Anticommutation bounds for the Kitaev–Heisenberg model on a 5-site fragment of the triangular lattice

With Pauli matrices X, Y, Z on 5 sites, H is the sum of
YᵢYⱼ + ZᵢZⱼ on i–j = 2–4, 3–5
XᵢXⱼ + ZᵢZⱼ on i–j = 2–3, 4–5
XᵢXⱼ + YᵢYⱼ on i–j = 1–2, 3–4
Bound its lowest eigenvalue E₀.

Bounds, including those on the stars' eigenvalues, are rounded outwards (lower ones down, upper ones up). Percentages come from the printed bounds.

The 12 terms alone give E₀ ≥ −12×1 = −12. If strings P anticommute in pairs, (Σ cP)² = Σ c². Split H into such groups, and add up their minima:
  Y₂Y₄ + Z₂Z₃ + X₁X₂ ≥ −√3
  Z₂Z₄ + X₂X₃ + Y₁Y₂ ≥ −√3
  Y₃Y₅ + Z₄Z₅ + X₃X₄ ≥ −√3
  Z₃Z₅ + X₄X₅ + Y₃Y₄ ≥ −√3
So E₀ ≥ −4×√3 ≥ −6.929.

Or split H into stars, each with half of each of one site's bonds. Their lowest eigenvalues are at least −1 for {1}, −1.708 for {2,3,4} and −1.367 for {5}, so E₀ ≥ −7.491.

From above, take a stabilizer state with X₂X₃ = X₄X₅ = Z₄Z₅ = X₁X₂ = −1. The other 8 terms average 0, as each anticommutes with one of these (Y₂Y₄ with X₂X₃, Z₂Z₄ with X₂X₃, Y₃Y₅ with X₂X₃, Z₃Z₅ with X₂X₃, Z₂Z₃ with X₁X₂, Y₁Y₂ with X₂X₃, X₃X₄ with Z₄Z₅, Y₃Y₄ with X₂X₃). So E₀ ≤ −4×1 = −4.

Diagonalization certifies −5.69825 ≤ E₀ ≤ −5.69824. Relative to that upper bound, the groups are 22% off, the stars 31% and the stabilizer state 30%. A moment bound minimizes ⟨H⟩ requiring only ⟨O†O⟩ ≥ 0, for O in the span of 1 and:
  the 15 single Paulis (30 moments after symmetry): no gain over −12
  the 12 terms, knowing only which anticommute (Lovász): E₀ ≥ −6.929, 22% off
  the terms, with their true products (40 moments): E₀ ≥ −5.894, 3.4% off
  + all strings on a site or bond (114 moments): E₀ ≥ −5.787, 1.6% off
  + products of touching terms (126 moments): E₀ ≥ −5.69825, <0.001% off
  + products of any two terms (129 moments): E₀ ≥ −5.69825, <0.001% off

Uncertified means of each type of term:
term | Lovász | last relaxation | a ground state
YY on 2–4, 3–5 | −0.577 | −0.435 | −0.435
ZZ on 2–4, 3–5 | −0.577 | −0.750 | −0.750
XX on 2–3, 4–5 | −0.577 | −0.435 | −0.435
ZZ on 2–3, 4–5 | −0.577 | −0.750 | −0.750
XX on 1–2, 3–4 | −0.577 | −0.239 | −0.239
YY on 1–2, 3–4 | −0.577 | −0.239 | −0.239